An octomino in the magnetic field B = 3

· ■ ■ ·
· ■ ■ ·
■ ■ ■ ■

These unit squares have the origin at the picture's lower left corner. Bound the lowest eigenvalue λ₁ of the continuum (−i∇ − A)², with curl A = B and hard walls.

Bounds, including that on |A|, are rounded outwards (lower ones down, upper ones up). Percentages come from the printed bounds.

The flux is 3×8/2π = 3.82 quanta. Take A = B(−0.5y + 0.5, 0.5x − 1).

hull corner | A/B | squared
(0, 0) | (0.5, −1) | 1.25
(4, 0) | (0.5, 1) | 1.25
(4, 1) | (0, 1) | 1
(3, 3) | (−1, 0.5) | 1.25
(1, 3) | (−1, −0.5) | 1.25
(0, 1) | (0, −1) | 1

So |A| ≤ 1.12B, and by the triangle inequality no √λₙ moves faster than 1.12 per unit of B. If the bound so carried for level n exceeds Ritz value n − 1, Lehmann–Goerisch restores tight lower bounds below n. Each step thus spends at least one level. At B = 0, where Lehmann–Goerisch starts the chain from Liu's bound on a higher level, 3.4030 ≤ λ₁ ≤ 3.4033. Each row carries one bound to the next field, checks it against the Ritz value below it, and encloses λ₁ there.

at the old B | new B | carried bound | Ritz | λ₁
λ₃₀ ≥ 58.82 | 0.02 | (√58.82 − 0.0224)² ≥ 58.47 | λ₂₉ ≤ 57.08 | 3.403 to 3.404
λ₂₇ ≥ 52.50 | 0.04 | (√52.50 − 0.0224)² ≥ 52.17 | λ₂₆ ≤ 49.51 | 3.403 to 3.404
λ₂₄ ≥ 48.56 | 0.06 | (√48.56 − 0.0224)² ≥ 48.24 | λ₂₃ ≤ 45.88 | 3.403 to 3.404
λ₂₃ ≥ 45.41 | 0.08 | (√45.41 − 0.0224)² ≥ 45.10 | λ₂₂ ≤ 44.13 | 3.403 to 3.404
λ₂₁ ≥ 42.86 | 0.1 | (√42.86 − 0.0224)² ≥ 42.56 | λ₂₀ ≤ 41.68 | 3.403 to 3.405
λ₁₈ ≥ 40.06 | 0.32 | (√40.06 − 0.2464)² ≥ 37.00 | λ₁₇ ≤ 36.45 | 3.412 to 3.413
λ₁₇ ≥ 36.10 | 0.34 | (√36.10 − 0.0224)² ≥ 35.83 | λ₁₆ ≤ 35.42 | 3.413 to 3.414
λ₁₆ ≥ 34.88 | 0.56 | (√34.88 − 0.2464)² ≥ 32.03 | λ₁₅ ≤ 31.43 | 3.431 to 3.433
λ₁₅ ≥ 31.23 | 0.6 | (√31.23 − 0.0448)² ≥ 30.73 | λ₁₄ ≤ 30.20 | 3.436 to 3.437
λ₁₄ ≥ 30.00 | 0.62 | (√30.00 − 0.0224)² ≥ 29.75 | λ₁₃ ≤ 29.32 | 3.438 to 3.439
λ₁₃ ≥ 29.06 | 0.9 | (√29.06 − 0.3136)² ≥ 25.77 | λ₁₂ ≤ 25.47 | 3.477 to 3.478
λ₁₁ ≥ 25.00 | 1.1 | (√25.00 − 0.224)² ≥ 22.81 | λ₁₀ ≤ 22.43 | 3.514 to 3.515
λ₁₀ ≥ 22.30 | 1.18 | (√22.30 − 0.0896)² ≥ 21.46 | λ₉ ≤ 21.24 | 3.531 to 3.532
λ₉ ≥ 21.19 | 1.5 | (√21.19 − 0.3584)² ≥ 18.01 | λ₈ ≤ 17.94 | 3.609 to 3.610
λ₈ ≥ 17.86 | 1.64 | (√17.86 − 0.1568)² ≥ 16.55 | λ₇ ≤ 16.37 | 3.649 to 3.650
λ₇ ≥ 16.31 | 1.84 | (√16.31 − 0.224)² ≥ 14.55 | λ₆ ≤ 14.43 | 3.712 to 3.713
λ₆ ≥ 14.38 | 1.96 | (√14.38 − 0.1344)² ≥ 13.37 | λ₅ ≤ 13.19 | 3.752 to 3.754
λ₅ ≥ 13.13 | 2.22 | (√13.13 − 0.2912)² ≥ 11.10 | λ₄ ≤ 11.04 | 3.850 to 3.851
λ₄ ≥ 10.93 | 2.42 | (√10.93 − 0.224)² ≥ 9.499 | λ₃ ≤ 9.359 | 3.932 to 3.933
λ₃ ≥ 9.286 | 2.9 | (√9.286 − 0.5376)² ≥ 6.298 | λ₂ ≤ 6.221 | 4.155 to 4.156
λ₂ ≥ 6.192 | 3 | (√6.192 − 0.112)² ≥ 5.647 | λ₁ ≤ 4.207 | 4.20575 to 4.20638

After 21 steps with 946 quintic functions (13 s), 4.20575 ≤ λ₁ ≤ 4.20638, a width of 0.078% of the magnetic shift, which is about 4.20638 − 3.4030 = 0.80338. The Landau bound λ₁ ≥ B reaches 71% of λ₁, and the diamagnetic bound, which is the field-free 3.4030, reaches 81%. Uncertified, the field-free state has the position covariance C ≈ [0.150, 0; 0, 0.312], so its shift B² det C/tr C ≈ 0.912 in the best linear gauge is 1.14 times the true one.